A sum of squares for the XXZ model on an open chain of four sites

Each site has a spin ½ with Pauli matrices X, Y, Z, and a string is a product of these. Enclose the lowest eigenvalue E₀ of
  (a) H = −X₁X₂ − Y₁Y₂ − X₂X₃ − Y₂Y₃ − X₃X₄ − Y₃Y₄ + Z₁Z₂ + Z₂Z₃ + Z₃Z₄
  (b) H = −4X₁X₂ − 4Y₁Y₂ − X₂X₃ − Y₂Y₃ − 4X₃X₄ − 4Y₃Y₄ − Z₁Z₂ − Z₂Z₃ − Z₃Z₄
  (c) H = X₁X₂ + Y₁Y₂ + X₂X₃ + Y₂Y₃ + X₃X₄ + Y₃Y₄ + Z₁Z₂ + 3Z₂Z₃ + Z₃Z₄

Bounds are rounded outwards (lower ones down, upper ones up). Unless stated otherwise, percentages come from the rounded numbers as printed.

(a) Giving each term its own lowest eigenvalue, E₀ ≥ −9. The aim is to write the energy as a constant plus squares A†A, whose means cannot be negative. H is unchanged by the site permutation (1 4)(2 3). Average the ground state over the group that this generates, and write ≃ between operators that then have equal means. Then H ≃ −2X₁X₂ − 2Y₁Y₂ − X₂X₃ − Y₂Y₃ + 2Z₁Z₂ + Z₂Z₃. In A†A, two strings with real coefficients leave a cross term only if they commute, and a relative factor i reverses that. Take
  A₁ = 2X₂X₃ − 6Y₂Y₃ − 3iY₂Z₃X₄ + 3Y₂Y₄
    A₁†A₁ = 58 + 24Z₂Z₃ − 36X₃X₄ − 36Y₃Y₄ − 18Z₃Z₄ ≃ 58 + 24Z₂Z₃ − 36X₁X₂ − 36Y₁Y₂ − 18Z₁Z₂
  A₂ = 3 − X₂X₃ − Y₂Y₃ + 3Z₃Z₄
    A₂² = 20 − 6X₂X₃ − 6Y₂Y₃ + 18Z₃Z₄ − 2Z₂Z₃ ≃ 20 − 6X₂X₃ − 6Y₂Y₃ + 18Z₁Z₂ − 2Z₂Z₃
Let W = A₁†A₁ + 3A₂², and compare it with the energy term by term:
operator | coefficient in W | in 18H
X₁X₂ | −36 | −36
Y₁Y₂ | −36 | −36
X₂X₃ | 3·(−6) = −18 | −18
Y₂Y₃ | 3·(−6) = −18 | −18
Z₁Z₂ | −18 + 3·18 = 36 | 36
Z₂Z₃ | 24 + 3·(−2) = 18 | 18
1 | 58 + 3·20 = 118 | 0
So 18H ≃ W − 118. As ⟨W⟩ ≥ 0, E₀ ≥ −59/9 ≥ −6.5556.

For an upper bound, start from the state with X₁X₂ = Y₁Y₂ = X₃X₄ = Y₃Y₄ = 1. With c = cos θ and s = sin θ, U = exp(iθG/2) has U†PU = cP + i·sPG if P anticommutes with G. Apply U in turn for
  G = Y₁Z₂X₃, c₁ = 24/25, s₁ = 7/25
  G = Y₂Z₃X₄, c₂ = 24/25, s₂ = −7/25
  G = Z₂X₃Y₄, c₃ = 24/25, s₃ = 7/25
Only products of the fixed strings have nonzero means in the starting state, so ⟨X₁X₂⟩ = ⟨X₃X₄⟩ = c₂c₃ = 576/625, ⟨Y₁Y₂⟩ = ⟨Y₃Y₄⟩ = c₁c₃ + s₁s₂s₃ = 14057/15625, ⟨X₂X₃⟩ = s₁c₃ − c₁s₂s₃ = 5376/15625, ⟨Y₂Y₃⟩ = −s₂ = 7/25, ⟨Z₁Z₂⟩ = ⟨Z₃Z₄⟩ = −c₁c₂ = −576/625, ⟨Z₂Z₃⟩ = s₁s₂c₃ − c₁s₃ = −5376/15625. This gives ⟨H⟩ = −576/625 − 14057/15625 − 5376/15625 − 7/25 − 576/625 − 14057/15625 − 576/625 − 5376/15625 − 576/625 ≤ −6.4538.

Hence −6.5556 ≤ E₀ ≤ −6.4538, a gap of 1.6% of the trial energy's depth below the spectrum's mean (at 0). Numerically (uncertified) E₀ ≈ −6.4641, so the lower bound has 90% of the slack. Of the unrounded lower bound's slack in the ground state, in shares rounded to add up, the squares in turn hold 50%, 50%.

(b) Term by term, E₀ ≥ −21. Average as before. Then H ≃ −8X₁X₂ − 8Y₁Y₂ − X₂X₃ − Y₂Y₃ − 2Z₁Z₂ − Z₂Z₃. Take
  A₁ = 1 − X₂X₃ − 10Z₂Z₃ + 7iZ₂Y₃X₄ − 3iZ₂X₃Y₄ − 3Y₂Y₄
    A₁†A₁ = 169 − 20X₂X₃ − 20Z₂Z₃ − 20Y₂Y₃ − 140X₃X₄ − 60Y₃Y₄ − 42Z₃Z₄ ≃ 169 − 20X₂X₃ − 20Z₂Z₃ − 20Y₂Y₃ − 140X₁X₂ − 60Y₁Y₂ − 42Z₁Z₂
Let W = A₁†A₁:
operator | in W | in 20H
X₁X₂ | −140 | −160
Y₁Y₂ | −60 | −160
X₂X₃ | −20 | −20
Y₂Y₃ | −20 | −20
Z₁Z₂ | −42 | −40
Z₂Z₃ | −20 | −20
1 | 169 | 0
So 20H ≃ W − 169 − 20X₁X₂ − 100Y₁Y₂ + 2Z₁Z₂. As ⟨W⟩ ≥ 0 and no string's mean exceeds 1 in size, E₀ ≥ (−169 − 20 − 100 − 2)/20 = −14.55.

For an upper bound, take the state with X₁X₂ = Y₁Y₂ = X₃X₄ = Y₃Y₄ = 1. Only products of the fixed strings have nonzero means, so ⟨X₂X₃⟩ = ⟨Y₂Y₃⟩ = ⟨Z₂Z₃⟩ = 0, ⟨Z₁Z₂⟩ = ⟨Z₃Z₄⟩ = −1. This gives ⟨H⟩ = −4 − 4 − 4 − 4 + 1 + 1 = −14.

Hence −14.55 ≤ E₀ ≤ −14, a gap of 3.9% of the trial energy's depth below the spectrum's mean (at 0). Numerically E₀ ≈ −14.1743, so the lower bound has 68% of the slack.

(c) Term by term, E₀ ≥ −11. Average as before. Then H ≃ 2X₁X₂ + 2Y₁Y₂ + X₂X₃ + Y₂Y₃ + 2Z₁Z₂ + 3Z₂Z₃. Take
  A₁ = 10X₂X₃ − 8Y₂Y₃ − Z₂Z₃ − 4iZ₁Y₂X₃ − iY₁X₂Z₃ + 6iX₁Z₂Y₃
    A₁†A₁ = 218 + 160Z₂Z₃ + 20Y₂Y₃ + 80Z₁Z₂ − 20Y₁Y₃ − 16X₂X₃ + 64Z₁Z₃ + 96X₁X₂ − 2Y₁Y₂ − 12X₁X₃
  A₂ = 8 + 7Y₁Y₂ + 5X₂X₃ + 2Y₂Y₃ − 3iX₁Y₂Z₃ + 4iZ₁X₂Y₃
    A₂†A₂ = 167 + 112Y₁Y₂ + 80X₂X₃ + 32Y₂Y₃ + 28Y₁Y₃ − 82Z₁Z₃ − 20Z₂Z₃ + 12X₁X₃ + 16Z₁Z₂
Let W = 5A₁†A₁ + 4A₂†A₂:
operator | in W | in 240H
X₁X₂ | 5·96 = 480 | 480
Y₁Y₂ | 5·(−2) + 4·112 = 438 | 480
X₂X₃ | 5·(−16) + 4·80 = 240 | 240
Y₂Y₃ | 5·20 + 4·32 = 228 | 240
Z₁Z₂ | 5·80 + 4·16 = 464 | 480
Z₂Z₃ | 5·160 + 4·(−20) = 720 | 720
Y₁Y₃ | 5·(−20) + 4·28 = 12 | 0
Z₁Z₃ | 5·64 + 4·(−82) = −8 | 0
X₁X₃ | 5·(−12) + 4·12 = −12 | 0
1 | 5·218 + 4·167 = 1758 | 0
So 240H ≃ W − 1758 + 42Y₁Y₂ + 12Y₂Y₃ + 16Z₁Z₂ − 12Y₁Y₃ + 8Z₁Z₃ + 12X₁X₃. Thus E₀ ≥ (−1758 − 42 − 12 − 16 − 12 − 8 − 12)/240 = −31/4 = −7.75.

For an upper bound, start from the uniform mixture with Z₁Z₂ = Z₂Z₃ = Z₃Z₄ = −1. Apply U in turn for
  G = Z₁Y₂X₃, c₁ = 21/29, s₁ = −20/29
  G = Z₂X₃Y₄, c₂ = 12/13, s₂ = 5/13
  G = Y₁X₂Z₃, c₃ = 12/13, s₃ = 5/13
Then ⟨X₁X₂⟩ = −c₁c₂s₃ = −1260/4901, ⟨Y₁Y₂⟩ = −c₂s₃ = −60/169, ⟨X₂X₃⟩ = s₁c₂c₃ = −2880/4901, ⟨Y₂Y₃⟩ = s₁ = −20/29, ⟨X₃X₄⟩ = −c₁s₂c₃ = −1260/4901, ⟨Y₃Y₄⟩ = −s₂c₃ = −60/169, ⟨Z₁Z₂⟩ = ⟨Z₃Z₄⟩ = −c₁ = −21/29, ⟨Z₂Z₃⟩ = −c₂c₃ = −144/169. This gives ⟨H⟩ = −1260/4901 − 60/169 − 2880/4901 − 20/29 − 1260/4901 − 60/169 − 21/29 + 3·(−144/169) − 21/29 ≤ −6.5060.

Hence −7.75 ≤ E₀ ≤ −6.5060, a gap of 19% of the trial energy's depth below the spectrum's mean (at 0). Numerically E₀ ≈ −7.4983, so the upper bound has 80% of the slack. The squares hold 4%, 2%, and the leftover terms 94%.